Stability against breakup of charges (−2, +2, +2, −1, −1) of masses (5, 1.5, 1, 1, 1)

Five point charges move in continuous three-dimensional space, with H = Σ pᵢ²/2mᵢ + Σᵢ<ⱼ qᵢqⱼ/rᵢⱼ and ħ = 1. Particles 1 to 5 have charges −2, +2, +2, −1, −1 and masses 5, 1.5, 1, 1, 1. E is the bottom of the spectrum, at zero total momentum, with identical particles symmetric in space. Labels such as 12 name groups of particles. Is there a bound state, and by how much?

All bounds are rounded outwards (lower ones down, upper ones up), with T and the required −V rounded up. Percentages come from the printed numbers and, except the first trial function's, are rounded down.

By the HVZ theorem the continuum starts at the lowest breakup into two fragments. A trial energy proves binding only against lower bounds on those. A fragment with no attraction counts as 0, and a pair with attraction −g/r and ν = 1/mᵢ + 1/mⱼ has −g²/(2ν). Triples are bounded below by a verified local energy (Barta) or by their pairs, and quadruples by a splitting into triples. Upper bounds come from Gaussians or from their own breakups. Rounded outwards:
12: g = 4, ν = 13/15, energy [−9.2308, −9.2307]
13: g = 4, ν = 1.2, energy [−6.6667, −6.6666]
24, 25: g = 2, ν = 5/3, energy −1.2
34, 35: g = 2, ν = 2, energy −1
123: [−9.2461, −9.2307], not shown to be below its pair 12
124, 125: [−9.2429, −9.2307], not shown to be below its pair 12
134, 135: [−6.6784, −6.6666], not shown to be below its pair 13
234, 235: [−1.2020, −1.2000], not shown to be below its pair 24
245: [−1.7514, −1.7482], at least 45% below its pair 24
345: [−1.4776, −1.4709], at least 47% below its pair 34
1234, 1235: [−10.6992, −10.2307]
1245: [−9.2433, −9.2307]
1345: [−6.6781, −6.6666]
2345: [−2.3332, −2.2000]

The breakups, up to symmetry, are:
fragments | their charges | energy
345 + 12 | 0, 0 | [−10.7084, −10.7016]
124 + 35 | −1, +1 | [−10.2429, −10.2307]
1234 + 5 | +1, −1 | [−10.6992, −10.2307]
123 + 45 | +2, −2 | [−9.2461, −9.2307]
1245 + 3 | −2, +2 | [−9.2433, −9.2307]
245 + 13 | 0, 0 | [−8.4181, −8.4148]
134 + 25 | −1, +1 | [−7.8784, −7.8666]
1345 + 2 | −2, +2 | [−6.6781, −6.6666]
2345 + 1 | +2, −2 | [−2.3332, −2.2000]
234 + 15 | +3, −3 | [−1.2020, −1.2000]
145 + 23 | −4, +4 | 0
The lowest is 345 + 12.

A first trial function is exp(−Σ aᵢⱼrᵢⱼ²), with a₁₂ = 6.0, a₁₃ = 0.021, a₂₄ = a₂₅ = 0.0055, a₃₄ = a₃₅ = 0.19 and the rest zero. Its kinetic energy is (3/2)Σaν ≈ (3/2)(6.0 × 13/15 + 0.021 × 1.2 + 2 × 0.0055 × 5/3 + 2 × 0.19 × 2) ≈ 9.01. Each ⟨1/r⟩ is √(8/(πΩ)), where Ω is the pair's resistance in a network of conductances aᵢⱼ: Ω₁₂ = 0.1665, Ω₁₃ = 31.57, Ω₁₄ = Ω₁₅ = 34.94, Ω₂₃ = 31.63, Ω₂₄ = Ω₂₅ = 34.99, Ω₃₄ = Ω₃₅ = 5.140, Ω₄₅ = 10.23. The potential energy is −4 × 3.911 − 4 × 0.2840 + 4 × 0.2700 + 4 × 0.2837 − 4 × 0.2698 − 4 × 0.7039 + 0.4989 ≈ −17.96. The total, about −8.95, is 16% short of −10.7084.

Sums of such Gaussians, symmetrized and with every aᵢⱼ locally optimized as a random search adds terms, under a growing cap on their widths, give in ball arithmetic the upper bounds U. Margins are relative, and rounded down.
Gaussians | U | margin below −10.7084 | below −10.7016 (no proof) | seconds
1 | −9.13 | −14.8% | −14.7% | 0.09
4 | −10.57 | −1.30% | −1.23% | 0.4
12 | −10.68 | −0.266% | −0.202% | 1.1
35 | −10.7002 | −0.0766% | −0.0131% | 2.6
100 | −10.7016 | −0.0636% | 0% | 6.5
300 | −10.7163 | 0.0737% | 0.137% | 31

U first passes −10.7084 with 300 Gaussians. The system is bound, by at least 0.00790. A separate splitting of H into triples gives E ≥ −12.096, so the binding energy is at most 1.40.

In the last trial state (⟨1/r⟩ is rounded so as to raise the energy, and ⟨r⟩ is uncertified):
pairs | qᵢqⱼ | ⟨1/r⟩ | ⟨r⟩ | ⟨r⟩ of the pair alone
12 | −4 | 4.4970 | 0.339 | 0.325
13 | −4 | 0.75318 | 2.70 | 0.450
14, 15 | +2 | 0.51665 | 3.00 | –
23 | +4 | 0.63763 | 2.74 | –
24, 25 | −2 | 0.52180 | 3.02 | 1.25
34, 35 | −2 | 0.87484 | 1.75 | 1.50
45 | +1 | 0.53784 | 2.44 | –
Its potential energy is thus V ≤ −21.432, and its kinetic energy is found to be T ≤ 10.607/m₁ + 10.217/m₂ + 0.94829/m₃ + 0.41780/m₄ + 0.41780/m₅. For other masses the same state, best dilated, gives E ≤ −V²/(4T). That proves binding if it's below each breakup whose fragments don't have opposite charges, since a 1/r tail binds any that do. For a fragment of three or more, lighter particles keep the lower bound, and ones f times as heavy at worst multiply it by f. For example:
change | T | E ≤ | those breakups ≥ | verdict
m₁ × 0.8 | 11.247 | −10.210 | −10.205 (12 + 345) | bound
m₁ × 1.25 | 10.293 | −11.156 | −11.156 (12 + 345) | undecided
m₂ × 0.8 | 12.420 | −9.245 | −9.220 (12 + 345) | bound
m₂ × 1.25 | 9.3544 | −12.275 | −12.387 (12 + 345) | undecided
m₃ × 0.8 | 10.954 | −10.483 | −10.709 (12 + 345) | undecided
m₃ × 1.25 | 10.527 | −10.908 | −11.078 (12 + 345) | undecided
m₄ × 0.8 | 10.822 | −10.611 | −10.709 (12 + 345) | undecided
m₄ × 1.25 | 10.634 | −10.798 | −11.078 (12 + 345) | undecided
m₄ and m₅ × 0.8 | 10.926 | −10.510 | −10.709 (12 + 345) | undecided
m₄ and m₅ × 1.25 | 10.550 | −10.884 | −11.078 (12 + 345) | undecided
At the original masses it's enough that −V ≥ 21.426 > √(4 × 10.717 × 10.7084). The repulsions add up to at most 5.155 and can only raise thresholds, so they could all be 0.11% stronger.